Ising model on the breathing kagome lattice, with J₁, J₂ and J₄

The infinite breathing kagome lattice has sites (0,0), (2,0), (0,2), repeated with periods (5,0) and (0,5), with metric R² = x² + xy + y². Each site has a spin σ = ±1, and H = Σ J σᵢσⱼ, counting each pair once, with couplings labelled by symmetry class.

class | R² | example | pairs per site
1 | 4 | (0,0) to (2,0) | 1
2 | 9 | (−3,0) to (0,0) | 1
4 | 25 | (0,0) to (5,0) | 2

Bound the ground-state energy per site, E₀, for (J₁, J₂, J₄) = (2, −1, 2), (4, 3, 1), (10, −1, 3), (−3, 2, 1) and (4, 1, −1).

With spatial averages C = ⟨σᵢσⱼ⟩, the energy per site is E = J₁C₁ + J₂C₂ + 2J₄C₄. An inequality that holds in every state of a small cluster can be averaged over all the cluster's symmetry images. That makes it a linear constraint on these moments in any configuration, periodic or not. Below, a, b, c, … are the values on a cluster's sites, in order, and brackets give the classes of their pairs. Each step adds a constraint that the last optimum violates, and minimizes E again. The steps were picked from a wider search, with the final certificate known.

For (2, −1, 2), E = 2C₁ − C₂ + 4C₄. Term by term, E ≥ −7 at the moments (C₁, C₂, C₄) = (−1, 1, −1).
On the equilateral triangle a (0,0), b (2,0), c (0,2) [all pairs in class 1], ⟨(a+b+c)²⟩ = 3 + 6C₁ ≥ 1, as the sum is odd, so L₁ = 1 + 3C₁ ≥ 0. It was −2 at the last optimum; now linear programming gives E ≥ −17/3 at (−1/3, 1, −1).
On the straight row a (−3,0), b (0,0), c (2,0) [bc in class 1; ab in 2; ac in 4], (a−b+c)² ≥ 1 gives L₂ = 1 − C₁ − C₂ + C₄ ≥ 0. It was −2/3; now E ≥ −5 at (−1/3, 1/3, −1).
On a (0,−3), b (−3,0), c (2,0), d (0,2) [cd in 1; ab in 2; bc, da in 4], one of a = b, b ≠ c, c ≠ d, d ≠ a must fail. Their failure rates obey (1 − C₂)/2 + 2(1 + C₄)/2 + (1 + C₁)/2 ≥ 1, or L₃ = 2 + C₁ − C₂ + 2C₄ ≥ 0. It was −2/3; now E ≥ −13/3 at (−1/3, −1/3, −1).
On the sites of L₂, (a+b+c)² ≥ 1 gives L₄ = 1 + C₁ + C₂ + C₄ ≥ 0. It was −2/3; now E ≥ −4 at (0, 0, −1).
The certificate is E + 4 = (3/2)L₃ + (1/2)L₄ + (1/2)(1 + C₄), in which no term is negative. From above, a search of periodic cells suggests σ = −1 only at (−3,0), (0,0), (0,2), (5,2), (−3,5), (5,5), with periods (10,0), (0,10) (12-site cell). Per cell 6 of 12, 6 of 12 and 24 of 24 pairs are antiparallel, which matches the optimum, so E₀ = −4.
Relative to the ordering energy (a uniformly random configuration’s energy minus this one’s), 4, the gap went 75%, 42%, 25%, 8.3%, 0, and dropping one constraint reopens it to 25% (L₃) or 8.3% (L₄). For general couplings the multipliers are (J₁ − J₂)/2 on L₃, (J₁ + J₂)/2 on L₄ and (J₂ + 4J₄ − 3J₁)/2 on (1 + C₄). Varying J₄ alone, the proof holds for J₄ ≥ 7/4.

For (4, 3, 1), E = 4C₁ + 3C₂ + 2C₄. With L₁ to L₄, E ≥ −11/3 at (−1/3, −1, 1/3).
On (0,−3), (−3,0), (0,0) [all pairs in class 2], (a+b+c)² ≥ 1 gives L₅ = 1 + 3C₂ ≥ 0. It was −2; now E ≥ −3 at (−1/3, −1/3, −1/3).
The certificate is E + 3 = (2/3)L₁ + 2L₄ + (1/3)L₅. Take σ = −1 only where 2x + y ≡ 0, 7, 9 mod 10 (6-site cell). Per cell 4 of 6, 4 of 6 and 8 of 12 pairs are antiparallel, which matches the optimum, so E₀ = −3.
Relative to the ordering energy, 3, the gap went 22%, 0, and dropping one constraint reopens it to 44% (L₁), 44% (L₄) or 22% (L₅). The simpler choice of σ = +1 only where x ≡ 2 mod 5 (3-site cell) has moments (−1/3, −1/3, 1), so the certificate's nonzero term is L₄ = 4/3, and it lies 2·(4/3) = 8/3 above the lower bound.

For (10, −1, 3), E = 10C₁ − C₂ + 6C₄. With L₁ to L₅, E ≥ −73/9 at (−1/3, 1/9, −7/9).
On a (0,−3), b (−5,0), c (−3,0), d (0,0), e (2,0), f (0,2), g (−5,5), add these lines, whose means follow the arrows:
  3(bc + de + df) + 2ef → 11C₁
  3cd − (ac + ad) → C₂
  4bd + 3(bg + ce) → 10C₄
  2cf − (ab + ae) → 0, in a further class 3, with R² = 19
  3bf − 3eg → 0, in a further class 5, with R² = 39
Over 2⁷ states the least sum is −10, so L₆ = 10 + 11C₁ + C₂ + 10C₄ ≥ 0. It was −4/3; now E ≥ −23/3 at (−1/3, 1/3, −2/3).
The certificate is E + 23/3 = (5/3)L₁ + (4/3)L₃ + (1/3)L₆. Take σ = −1 only at (0,0), (2,0), (5,2), (2,5), (5,5), with periods (10,0), (0,10) (12-site cell). Per cell 8 of 12, 4 of 12 and 20 of 24 pairs are antiparallel, which matches the optimum, so E₀ = −23/3.
Relative to the ordering energy, 23/3, the gap went 5.8%, 0, and dropping one constraint reopens it to 43% (L₁), 6.3% (L₃) or 5.8% (L₆). In this structure (0,7) and (5,7) and their periodic copies can each change at no cost, and no two share a term, so the residual entropy is at least (1/6) ln 2 per site.

For (−3, 2, 1), E = −3C₁ + 2C₂ + 2C₄. With L₁ to L₆, E ≥ −13/3 at (1, −1/3, −1/3).
The certificate is E + 13/3 = 2L₂ + (4/3)L₅ + (1 − C₁). Take σ = −1 only where y ≡ 0 mod 2 (6-site cell). Per cell 0 of 6, 4 of 6 and 8 of 12 pairs are antiparallel, which matches the optimum, so E₀ = −13/3.
Relative to the ordering energy, 13/3, dropping one constraint reopens the gap to 31% (L₂) or 62% (L₅). For general couplings the multipliers are 2J₄ on L₂, (J₂ + 2J₄)/3 on L₅ and −J₁ − 2J₄ on (1 − C₁). Varying J₂ alone, the proof holds for J₂ ≥ −2. Below −2 the structure is beaten by σ = +1 everywhere, with moments (1, 1, 1).

For (4, 1, −1), E = 4C₁ + C₂ − 2C₄. With L₁ to L₆, E ≥ −11/3 at (−1/3, −1/3, 1).
The certificate is E + 11/3 = (4/3)L₁ + (1/3)L₅ + 2(1 − C₄). Take σ = +1 only where x ≡ 2 mod 5 (3-site cell). Per cell 2 of 3, 2 of 3 and 0 of 6 pairs are antiparallel, which matches the optimum, so E₀ = −11/3.
Relative to the ordering energy, 11/3, dropping one constraint reopens the gap to 73% (L₁) or 18% (L₅). For general couplings the multipliers are J₁/3 on L₁, J₂/3 on L₅ and −2J₄ on (1 − C₄). Varying J₂ alone, the proof holds for J₂ ≥ 0.

The searches whose results were kept took 0.07 s, with candidate clusters and inequalities already listed.